Entropy of a four-state model with exclusions up to second neighbours on the square lattice

Each site of the infinite square lattice is in one of the states a, b, c, d. Horizontal, vertical and diagonal neighbours may not form the pairs bc, bd, cc, cd or dd, in either order. All allowed configurations have weight 1. Bound κ = lim Z^(1/N), where Z sums these weights on a rectangle of N sites with free boundaries. The entropy per site is ln κ.

Bounds are rounded outwards (lower ones down, upper ones up). Gaps and percentages come from the printed numbers.

Let λₙ and μₙ be the growth factors of Z per row on an open strip and on a cylinder, with rows of n sites. Building Z column by column instead uses a matrix S that is symmetric, because the weights are mirror symmetric. Rayleigh's principle for S, with half of a strip as trial vector, gives κ^(n−m) ≥ λₙ/λₘ for odd m < n, and tr Sⁿ gives κⁿ ≤ μₙ for even n (Calkin–Wilf).

Each growth factor is the top eigenvalue of a transfer matrix T. Rows equivalent under spatial symmetry or exchanging c with d form one class, as do those joined by a slash, which continue alike. Entry (i, j) sums the weights of all rows of class j that can follow one of class i. Rows that are forbidden, or that nothing can follow, are left out.

Strip of 1, on a, b, c: T = [1 1 2; 1 1 0; 1 0 0] has the characteristic factor x³ − 2x² − 2x + 2, so λ₁ ≈ 2.4812.
Strip of 2, on aa, ab/bb, ac: T = [1 3 4; 1 3 0; 1 0 0] has the characteristic factor x³ − 4x² − 4x + 12, so λ₂ ≈ 4.2795. Closing it changes nothing, so μ₂ = λ₂.
Strip of 3, on aaa, aab, aac, aba/abb/bab/bbb, aca/cac/cad, bac: T = [1 2 4 5 6 4; 1 2 2 5 0 2; 1 1 2 0 0 0; 1 2 0 5 0 0; 1 0 0 0 0 0; 1 1 0 0 0 0] maps (53, 43, 14, 37, 6, 11) to (460, 374, 124, 324, 53, 96), so 460/53 ≤ λ₃ ≤ 124/14. Numerically, λ₃ ≈ 8.7330.
Cylinder of 3, on aaa, aab/abb/bbb, aac: T = [1 7 6; 1 7 0; 1 0 0] has the characteristic factor x³ − 8x² − 6x + 42, so μ₃ ≈ 8.1006.
Strip of 4, on aaaa, aaab, aaac, aaba/aabb, aaca, abab/abba/abbb/baab/babb/bbbb, abac/baac/bbac, acab, acac/acad/caac/caad: T = [1 2 4 4 4 9 12 4 12; 1 2 2 4 2 9 6 2 0; 1 1 2 2 2 0 0 0 0; 1 2 2 4 0 9 6 0 0; 1 1 2 0 0 0 0 0 0; 1 2 0 4 0 9 0 0 0; 1 1 0 2 0 0 0 0 0; 1 1 0 0 0 0 0 0 0; 1 0 0 0 0 0 0 0 0] maps (104, 87, 25, 84, 14, 74, 21, 11, 6) to (1804, 1506, 437, 1456, 241, 1280, 359, 191, 104), so 359/21 ≤ λ₄ ≤ 437/25. Numerically, λ₄ ≈ 17.307.
Cylinder of 4, on aaaa, aaab, aaac, aabb/abab/abbb/bbbb, abac, acac/acad: T = [1 4 8 11 8 8; 1 4 2 11 2 0; 1 1 2 0 0 0; 1 4 0 11 0 0; 1 1 0 0 0 0; 1 0 0 0 0 0] maps (130, 114, 17, 110, 15, 8) to (2116, 1860, 278, 1796, 244, 130), so 130/8 ≤ μ₄ ≤ 278/17. Numerically, μ₄ ≈ 16.320.

Each eigenvalue lies between a Rayleigh quotient and the largest ratio (Tv)ᵢ/vᵢ of a positive vector (Collatz–Wielandt), and what follows uses those enclosures unrounded, or the exact values. The table takes the best m, and gives the least gap so far in ln κ over the entropy, Δ ≈ 0.697 per site. The time at n = 5 includes finding μ₅.
n | m | κ ≥ | κ ≤ | gap/Δ | time
2 | 1 | 1.7247 | 2.0687 | 26% | <0.01 s
3 | 1 | 1.8760 | – | 14% | <0.01 s
4 | 3 | 1.9818 | 2.0100 | 2.0% | 0.01 s
5 | 3 | 1.9960 | – | 1.0% | 0.01 s
6 | 5 | 2.0068 | 2.0087 | 0.14% | 0.04 s
7 | 5 | 2.00780 | – | 0.064% | 0.03 s
8 | 7 | 2.008534 | 2.008652 | 0.0084% | 1 s
9 | 7 | 2.008594 | – | 0.0041% | 1 s

Parity matters here: λ₃/λ₂ = 2.041 exceeds κ and μ₃^(1/3) = 2.00835 is below κ.

Altogether 2.008594 ≤ κ ≤ 2.008652, so 0.697434 ≤ ln κ ≤ 0.697464. Averaging each interaction independently, like Pauling, gives κ ≈ 4 × (1/2)² × 1/4 = 0.25000, whose logarithm lies 299% of Δ below the lower bound.